# Bounds from the two-particle reduced Hamiltonian: 3 electrons in 4 orbitals of BeN at 1.80 Å

BeN, with its nuclei 1.80 Å apart along z. We keep 3 electrons in 4 localized ROHF/cc-pVDZ orbitals of the doublet, and freeze the other 8. Filled in the mean field: 1 = σ(Be–N). Half filled: 2 = py(N). Empty: 3 = πx*(Be–N), 4 = σ*(Be–N).

H = Σ h_pq E_pq + ½ Σ (pq|rs) (E_pq E_rs − δ_qr E_ps), where E_pq = a†_p↑ a_q↑ + a†_p↓ a_q↓. It is defined by these rounded integrals, in units of 10 millihartree, with h_pq = h_qp and (pq|rs) = (qp|rs) = (rs|pq). Any others are zero.
h11 = −125, h22 = −123, h33 = −82, h44 = −100, h14 = 21
(11|11) = 42, (11|22) = 41, (11|33) = 34, (11|44) = 42, (22|22) = 64, (22|33) = 30, (22|44) = 51, (33|33) = 35, (33|44) = 32, (44|44) = 51
(12|12) = 2, (13|13) = 4, (14|14) = 12, (23|23) = 1, (24|24) = 3, (34|34) = 3
(11|14) = −6, (22|14) = −16, (33|14) = 1, (44|14) = −14
(12|24) = −2, (13|34) = 3

Proved bounds are rounded outwards, and the gaps between them come from the printed numbers. Means, estimates and other approximate numbers below are rounded one at a time, so a list of them can miss its exact total in the last digit, and one that shows as zero may just be small. The bounds and gains that are used to compare choices come from unrounded coefficients, so a proof with rounded ones can differ from them. Choices that are combined are tuned again together, so their gains do not simply add.

The aim is to bound the lowest energy E of 3 electrons from below, with a proof that diagonalizes only a two-particle matrix.

## A trial state

H is small enough to diagonalize numerically, so we use the ground state and its energy to choose a short trial state, allowing up to nine configurations and 36 determinants in all. For an upper bound, mix these configurations, where |2↑00⟩ means a†_1↑ a†_1↓ a†_2↑ acting on the vacuum, and so on:
φ1 = |2↑00⟩
φ2 = |0↑02⟩
φ3 = |↑↓0↑⟩ − |↓↑0↑⟩
The determinant |2↑00⟩ has the energy −2·125 − 123 + 42 + 2·41 − 2 = −251. By the Slater–Condon rules, the lower triangle of ⟨φi|H + 251|φj⟩ is
φ1: 0
φ2: 12, 78
φ3: −3, 11, 63
Take ψ = 20 φ1 − 3 φ2 + φ3. Then ⟨ψ|H + 251|ψ⟩ = −861 and ⟨ψ|ψ⟩ = 411, so E ≤ −251 − 861/411 ≤ −253.09.

## Putting every pair in the lowest pair state

Each of N particles belongs to N − 1 pairs, so H is the sum over all pairs of M/(N − 1), where M = h(1) + h(2) + (N − 1) v(1, 2) is Coleman's reduced Hamiltonian for two particles, and v is the repulsion. If M's lowest eigenvalue is m, then M − m is a sum of projectors on pair states, each of which contributes the square of an operator that removes a pair. There are N(N − 1)/2 pairs, so E ≥ N m/2.

Write s12 for the singlet pair state of orbitals 1 and 2, t12 for their triplets, and so on. The diagonal of M is 2 h_pp + (N − 1)(pp|pp) for s_pp, and h_pp + h_qq + (N − 1)((pp|qq) ± (pq|pq)) for s_pq and t_pq. All eigenvalues below include the off-diagonal elements too, and were bounded in exact arithmetic.

With N = 3 electrons, the diagonal is
s11 −166, s12 −162, s13 −131, s14 −117, s22 −118, s23 −143, s24 −115, s33 −94, s34 −112, s44 −98
t12 −170, t13 −147, t14 −165, t23 −147, t24 −127, t34 −124
Its lowest singlet and triplet eigenvalues are at least −177.74 and −171.12, so E ≥ −1.5·177.74 = −266.61.

The same can be done with the 5 holes. The completely filled state has the energy 202. Holes repel each other as electrons do, and their one-particle matrix is minus the Fock matrix of that state, h′_pq = −h_pq − Σ_r (2 (pq|rr) − (pr|rq)):
h′11 = −133, h′22 = −179, h′33 = −137, h′44 = −183, h′14 = 30

With N = 5 holes, the diagonal is
s11 −98, s12 −140, s13 −118, s14 −100, s22 −102, s23 −192, s24 −146, s33 −134, s34 −180, s44 −162
t12 −156, t13 −150, t14 −196, t23 −200, t24 −170, t34 −204
Its lowest singlet and triplet eigenvalues are at least −204.48 and −211.83, so E ≥ 202 − 2.5·211.83 = −327.575.

Electrons do better, so go on with electrons. The bound is still about 13.5 below the upper bound.

## Limits on how the pairs can be distributed

From now on let s12 and t12 also stand for the mean numbers of electron pairs in those states, and n1 for the mean number of electrons in orbital 1. Counting pairs gives 2 n1 = 2 s11 + Σ_q (s1q + t1q), over q ≠ 1. The bound lets all 3 pairs sit in one state, which fermions can't do. None of these quantities can be negative:
- 1.5 − Σ s, summed over all singlet states, which is half the excess of the total spin squared over its least value.
- 1 − n_p + s_pp, 2 − n_p − n_q + 2 s_pq and 6 − 3 n_p − 3 n_q + 2 t_pq, from squaring the operators that add a pair of electrons (the Q condition).
- n_p − 2 s_pp, n_p + s_pq − t_pq and 3 n_p − 3 s_pq − t_pq, from squaring the operators that flip a spin in p, or move a particle from p to q without or with a spin matrix (the G condition).
Subtracting any positive multiples of them from H only lowers it, and changes only the diagonal of M and a constant. Subtracting x s_pq or x t_pq lowers that element by 2x, and subtracting x n_p lowers each element by x for each of its particles in p.

Optimizing all 45 quantities together shows that they could raise the bound to about −258.79 (computed, not proved), and we look for a short proof that comes close to that. We add a few quantities at a time, and stop when the rest would close little of the gap to the upper bound.

## Round 1

The bound so far would be reached by about these numbers of pairs, after sharing out any under 0.1 among the rest:
s11 = 2.55, s14 = 0.18, s44 = 0.27
They imply n ≈ (2.64, 0.00, 0.00, 0.36), against (1.95, 1.00, 0.00, 0.05) in ψ. That puts more than two electrons in orbital 1. By itself a quantity can help only if it is negative for these numbers, and it can be used most heavily if it is nearly zero in ψ. Each table has a selection of the quantities not yet subtracted. Of those that are clearly negative, it has up to seven that are most negative compared with their effect on M, and any with Σ s. Of those that are clearly positive, it has the one that is smallest in ψ. The last column is what each quantity would add alone, with the best multiples (computed, not proved).

| quantity | for these numbers | in ψ | gain |
| --- | --- | --- | --- |
| 1.5 − Σ s | −1.50 | 0.00 | 5.0 |
| n1 − 2 s11 | −2.46 | 0.00 | 6.2 |
| 1 − n2 + s22 | 1.00 | 0.00 | 0.0 |
| 2 − n1 − n2 + 2 s12 | −0.64 | 0.03 | 2.0 |
| 6 − 3 n1 − 3 n2 + 2 t12 | −1.92 | 0.07 | 3.7 |
| 2 − n1 − n3 + 2 s13 | −0.64 | 0.05 | 4.9 |
| 6 − 3 n1 − 3 n3 + 2 t13 | −1.92 | 0.15 | 5.0 |
| 6 − 3 n1 − 3 n4 + 2 t14 | −3.00 | 0.01 | 6.6 |

Optimizing these together, and leaving out those that add little, leads us to subtract
1.2(2 − n1 − n2 + 2 s12) + 2.3(6 − 3 n1 − 3 n4 + 2 t14)

This leaves the constant 16.2 to pay, and the diagonal of M becomes
s11 −149.8, s12 −157.5, s13 −122.9, s14 −102, s22 −115.6, s23 −141.8, s24 −106.9, s33 −94, s34 −105.1, s44 −84.2
t12 −160.7, t13 −138.9, t14 −159.2, t23 −145.8, t24 −118.9, t34 −117.1
Its lowest singlet and triplet eigenvalues are at least −161.91 and −161.85, so E ≥ −1.5·161.91 − 16.2 = −259.065.

## Where the slack is

As we saw, all the quantities together give about −258.79. They only change the diagonal of M. The full D, Q and G conditions, whose squares also mix different orbitals, would give about −253.55 with the same limit on the spin (both computed, not proved).

The lower bound is at most 5.98 below the upper bound. Evaluating each nonnegative part in ψ shows where that slack lies.

| part | slack |
| --- | --- |
| 1.2(2 − n1 − n2 + 2 s12) | 0.04 |
| 2.3(6 − 3 n1 − 3 n4 + 2 t14) | 0.02 |
| the pairs above the lowest eigenvalue of M | 5.92 |

## Result

So, rounding outwards, −259.07 ≤ E ≤ −253.09 is proved for this Hamiltonian. The window is 5.98 wide (about 60 millihartree). Diagonalizing in floating point gives E ≈ −253.32, which isn't part of the proof.

# The same method for 4 electrons in 4 orbitals of triplet tetramethyleneethane with its C2–C4–C6–H13 dihedral at 90°

Triplet tetramethyleneethane (C₆H₈, SMILES C=C([CH2])C(=C)[CH2], with its heavy atoms numbered from the left), turned about its C4–C6 bond so that the dihedral C2–C4–C6–H13 is 90° (from 1°). Bond lengths in Å: C4–C5 1.38. We keep 4 electrons in 4 localized ROHF/6-31G* orbitals of the triplet, and freeze the other 40. Filled in the mean field: 1 = π(C4–C5). Half filled: 2 = p(C1) − p(C3), 3 = p(C6). Empty: 4 = π*(C4–C5).

H = Σ h_pq E_pq + ½ Σ (pq|rs) (E_pq E_rs − δ_qr E_ps), where E_pq = a†_p↑ a_q↑ + a†_p↓ a_q↓. It is defined by these rounded integrals, in units of 10 millihartree, with h_pq = h_qp and (pq|rs) = (qp|rs) = (rs|pq). Any others are zero.
h11 = −124, h22 = −82, h33 = −105, h44 = −95, h12 = 1, h14 = −7, h23 = 1, h24 = 1
(11|11) = 44, (11|22) = 18, (11|33) = 26, (11|44) = 46, (22|22) = 40, (22|33) = 17, (22|44) = 18, (33|33) = 54, (33|44) = 27, (44|44) = 50
(14|14) = 13
(11|12) = −1, (22|14) = 3, (33|14) = 5, (44|12) = −1, (44|14) = 2, (44|24) = −1

The aim is to bound the lowest energy E of 4 electrons from below, with a proof that diagonalizes only a two-particle matrix.

## A trial state

H is small enough to diagonalize numerically, so we use the ground state and its energy to choose a short trial state, allowing up to nine configurations and 36 determinants in all. For an upper bound, mix these configurations, where |2↑↓0⟩ means a†_1↑ a†_1↓ a†_2↑ a†_3↓ acting on the vacuum, and so on:
φ1 = |2↑↓0⟩ − |2↓↑0⟩
φ2 = |0↑↓2⟩ − |0↓↑2⟩
The determinant |2↑↓0⟩ has the energy −2·124 − 82 − 105 + 44 + 2·18 + 2·26 + 17 = −286. By the Slater–Condon rules, the lower triangle of ⟨φi|H + 286|φj⟩ is
φ1: 0
φ2: 26, 132
Take ψ = 10 φ1 − 2 φ2. Then ⟨ψ|H + 286|ψ⟩ = −512 and ⟨ψ|ψ⟩ = 208, so E ≤ −286 − 512/208 ≤ −288.46.

## Putting every pair in the lowest pair state

All eigenvalues below include the off-diagonal elements too, and were bounded in exact arithmetic.

With N = 4 electrons, the diagonal is
s11 −116, s12 −152, s13 −151, s14 −42, s22 −44, s23 −136, s24 −123, s33 −48, s34 −119, s44 −40
t12 −152, t13 −151, t14 −120, t23 −136, t24 −123, t34 −119
Its lowest singlet and triplet eigenvalues are at least −153.72 and −153.6, so E ≥ −2·153.72 = −307.44.

The same can be done with the 4 holes. The completely filled state has the energy −42. Holes repel each other as electrons do, and their one-particle matrix is minus the Fock matrix of that state, h′_pq = −h_pq − Σ_r (2 (pq|rr) − (pr|rq)):
h′11 = −87, h′22 = −64, h′33 = −89, h′44 = −124, h′12 = 2, h′14 = −11, h′23 = −1

With N = 4 holes, the diagonal is
s11 −42, s12 −97, s13 −98, s14 −34, s22 −8, s23 −102, s24 −134, s33 −16, s34 −132, s44 −98
t12 −97, t13 −98, t14 −112, t23 −102, t24 −134, t34 −132
Its lowest singlet and triplet eigenvalues are at least −135.31 and −134.61, so E ≥ −42 − 2·135.31 = −312.62.

Electrons do better, so go on with electrons. The bound is still about 19.0 below the upper bound.

## Limits on how the pairs can be distributed

From now on let s12 and t12 also stand for the mean numbers of electron pairs in those states, and n1 for the mean number of electrons in orbital 1. Counting pairs gives 3 n1 = 2 s11 + Σ_q (s1q + t1q), over q ≠ 1. The bound lets all 6 pairs sit in one state, which fermions can't do. None of these quantities can be negative:
- 3 − Σ s, summed over all singlet states, which is half the excess of the total spin squared over its least value.
- 1 − n_p + s_pp, 2 − n_p − n_q + 2 s_pq and 6 − 3 n_p − 3 n_q + 2 t_pq, from squaring the operators that add a pair of electrons (the Q condition).
- n_p − 2 s_pp, n_p + s_pq − t_pq and 3 n_p − 3 s_pq − t_pq, from squaring the operators that flip a spin in p, or move a particle from p to q without or with a spin matrix (the G condition).
Subtracting x s_pq or x t_pq lowers that element by 3x, and subtracting x n_p lowers each element by x for each of its particles in p.

Optimizing all 45 quantities together shows that they could raise the bound to about −296.26 (computed, not proved), and we look for a short proof that comes close to that.

## Round 1

The bound so far would be reached by about these numbers of pairs, after sharing out any under 0.1 among the rest:
s12 = 2.36, s13 = 3.45, s34 = 0.19
They imply n ≈ (1.94, 0.79, 1.21, 0.06), against (1.92, 1.00, 1.00, 0.08) in ψ. The last column is what each quantity would add alone, with the best multiples (computed, not proved).

| quantity | for these numbers | in ψ | gain |
| --- | --- | --- | --- |
| 3 − Σ s | −3.00 | 0.00 | 0.1 |
| 1 − n1 + s11 | −0.94 | 0.04 | 7.4 |
| n1 − 2 s11 | 1.94 | 0.00 | 0.0 |
| 6 − 3 n1 − 3 n2 + 2 t12 | −2.17 | 0.12 | 0.1 |
| 3 n2 − 3 s12 − t12 | −4.72 | 0.12 | 0.2 |
| 6 − 3 n1 − 3 n3 + 2 t13 | −3.45 | 0.12 | 0.1 |
| 3 n1 − 3 s13 − t13 | −4.54 | 2.88 | 0.2 |
| 3 n3 − 3 s13 − t13 | −6.71 | 0.12 | 0.2 |

Optimizing these together, and leaving out those that add little, leads us to subtract
10.9(1 − n1 + s11) + 1.5(3 n2 − 3 s12 − t12)

This leaves the constant 10.9 to pay, and the diagonal of M becomes
s11 −126.9, s12 −132.1, s13 −140.1, s14 −31.1, s22 −53, s23 −140.5, s24 −127.5, s33 −48, s34 −119, s44 −40
t12 −141.1, t13 −140.1, t14 −109.1, t23 −140.5, t24 −127.5, t34 −119
Its lowest singlet and triplet eigenvalues are at least −143.4 and −143.42, so E ≥ −2·143.42 − 10.9 = −297.74.

## Round 2

The bound so far would be reached by about these numbers of pairs, after sharing out any under 0.1 among the rest:
s11 = 1.16, s12 = 0.12, s13 = 0.51, s44 = 0.17, t12 = 0.73, t13 = 2.85, t23 = 0.17, t34 = 0.29
They imply n ≈ (2.18, 0.34, 1.27, 0.21).

| quantity | for these numbers | in ψ | gain |
| --- | --- | --- | --- |
| 3 − Σ s | 1.04 | 0.00 | 0.0 |
| 1 − n3 + s33 | −0.27 | 0.00 | 0.1 |
| 2 − n1 − n2 + 2 s12 | −0.28 | 0.04 | 0.1 |
| 2 − n1 − n3 + 2 s13 | −0.43 | 0.04 | 0.0 |
| n3 + s13 − t13 | −1.07 | 0.04 | 0.0 |
| 3 n3 − 3 s13 − t13 | −0.56 | 0.12 | 0.0 |
| 2 − n1 − n4 + 2 s14 | −0.39 | 0.00 | 0.7 |
| 6 − 3 n1 − 3 n4 + 2 t14 | −1.16 | 0.00 | 0.8 |

Optimizing these together with the ones subtracted earlier, and leaving out those that add little, leads us to subtract, in all,
12.1(1 − n1 + s11) + 2(1 − n3 + s33) + 0.6(3 n2 − 3 s12 − t12) + 1.5(6 − 3 n1 − 3 n4 + 2 t14)

This leaves the constant 23.1 to pay, and the diagonal of M becomes
s11 −119.1, s12 −131.8, s13 −132.4, s14 −20.9, s22 −47.6, s23 −135.8, s24 −120.3, s33 −50, s34 −112.5, s44 −31
t12 −135.4, t13 −132.4, t14 −107.9, t23 −135.8, t24 −120.3, t34 −112.5
Its lowest singlet and triplet eigenvalues are at least −136.66 and −136.67, so E ≥ −2·136.67 − 23.1 = −296.44.

## Where the slack is

As we saw, all the quantities together give about −296.26. They only change the diagonal of M. The full D, Q and G conditions, whose squares also mix different orbitals, would give about −288.64 with the same limit on the spin (both computed, not proved).

The lower bound is at most 7.98 below the upper bound.

| part | slack |
| --- | --- |
| 12.1(1 − n1 + s11) | 0.47 |
| 2(1 − n3 + s33) | 0.00 |
| 0.6(3 n2 − 3 s12 − t12) | 0.07 |
| 1.5(6 − 3 n1 − 3 n4 + 2 t14) | 0.00 |
| the pairs above the lowest eigenvalue of M | 7.44 |

## Result

So −296.44 ≤ E ≤ −288.46 is proved for this Hamiltonian. The window is 7.98 wide (about 80 millihartree). Diagonalizing in floating point gives E ≈ −288.63, which isn't part of the proof.